Gap of an XYZ ferromagnet at its factorizing field on the stack of honeycomb layers

Spins ½ sit on the stack of honeycomb layers (each site has 3 in-plane bonds and 2 interlayer bonds). H sums a term h over the bonds: P + Q on in-plane bonds and 2P + 2Q on interlayer bonds, where P projects on 3|↑↑⟩ − 5|↓↓⟩ and Q on the singlet. Bound the least nonzero level Δ in the limit of large tori.

All bounds are rounded outwards (lower ones down, upper ones up). The percentage width comes from the printed bounds.

In Pauli matrices, h = 1/2 − (8/17)XX′ − (1/34)YY′ − (2/17)(Z + Z′) on in-plane bonds and h = 1 − (16/17)XX′ − (1/17)YY′ − (4/17)(Z + Z′) on interlayer bonds. The two uniform products of |↑⟩ ± (√15/5)|↓⟩ have zero energy, and overlap by 1/4 per site. This H also governs the second moments of a random circuit of Haar gates on sites of dimension 4.

Upper bounds. Call one ground state's spin 0 and the orthogonal spin 1. Then h on in-plane bonds gives 01 the energy 16/17 and 11 the energy 2/17, with amplitude −1/17 for 01 ↔ 10 and −√15/17 for 01 ↔ 11; h on interlayer bonds gives 01 the energy 32/17 and 11 the energy 4/17, with amplitude −2/17 for 01 ↔ 10 and −2√15/17 for 01 ↔ 11. Waves of a few flips become orthogonal to both ground states on large tori. One flip spread evenly over all sites costs 3 × 15/17 + 2 × 30/17 = 105/17. The normalized uniform waves of one flip, two on in-plane bonds and two on interlayer bonds have the matrix [[105/17,−3√10/17,−4√15/17], [−3√10/17,194/17,0], [−4√15/17,0,164/17]], whose lowest level gives Δ ≤ 5.90. Bloch waves of all configurations within 1, 2 moves of one flip (7, 41 per cell, 0.05 s) give 5.90, 5.89, and 92.6% of the best one's weight is on single flips. Allowing up to 4 moves gains nothing in the first 3 digits.

Lower bounds come from H² ≥ γH. In H², products of disjoint bonds are ≥ 0, and adjacent ones obey {h,h′} ≥ −c(h + h′), with c set by the worse parity sector of three spins:
in-plane then in-plane, on ↑↑↑, ↓↓↑, ↓↑↓, ↑↓↓: h + h′ = [[18,−15,0,−15], [−15,42,−17,0], [0,−17,34,−17], [−15,0,−17,42]]/34, {h,h′} = [[81,−195,255,−195], [−195,425,−357,257], [255,−357,289,−357], [−195,257,−357,425]]/578, c = 4/17
in-plane then interlayer, on ↑↑↑, ↓↓↑, ↓↑↓, ↑↓↓: h + h′ = [[27,−15,0,−30], [−15,59,−34,0], [0,−34,51,−17], [−30,0,−17,67]]/34, {h,h′} = [[81,−195,255,−195], [−195,425,−357,257], [255,−357,289,−357], [−195,257,−357,425]]/289, c = 4√2/17 ≤ 0.333
interlayer then interlayer, on ↑↑↑, ↓↓↑, ↓↑↓, ↑↓↓: h + h′ = [[18,−15,0,−15], [−15,42,−17,0], [0,−17,34,−17], [−15,0,−17,42]]/17, {h,h′} = [[162,−390,510,−390], [−390,850,−714,514], [510,−714,578,−714], [−390,514,−714,850]]/289, c = 8/17
Also h² = h on in-plane bonds and h² = 2h on interlayer bonds. So the weakest bonds, the in-plane ones, are left with γ = 1 − 4 × 4/17 − 4 × 0.333 ≈ −1.3, which proves nothing.

Knabe's argument squares the star of bonds at each site, which counts each adjacent pair once and each h² twice. The star of 5 has gap ≥ 0.919. Then the weakest bonds, the interlayer ones, are left with γ = 0.919 + 0.919 − 2 ≈ −0.16, which proves nothing.
The squares of bonds have gap (51 − √545)/17 ≥ 1.626. Square each instead, correct the count of h², and pay c for the adjacent pairs left over. Then the weakest bonds, the interlayer ones, are left with γ = 3 × 1.626 − 4 − 2 × 8/17 ≈ −0.063, which proves nothing.

A semidefinite program instead splits H² − γH, sharing out its nearby products and each P and Q among clusters so that every cluster's operator is ≥ 0:
clusters added | shapes so far | unknown weights | Δ ≥ | seconds
three connected sites | 3 | 8 | fails (≈ −1.1) | 0.02
a site with its neighbours and all their mutual bonds | 4 | 15 | 0.825 | 0.06
loops of 4 and 6 sites | 6 | 27 | 2.60 | 0.1
all connected sets of 4 | 16 | 90 | 2.62 | 0.2
all connected sets of 5 | 46 | 449 | 3.05 | 1
two loops with a common bond, up to 7 sites | 48 | 477 | 4.40 | 1
Without the products of disjoint bonds, the last row would give 0.825.

So 4.40 ≤ Δ ≤ 5.89, a width of 25% of the upper bound.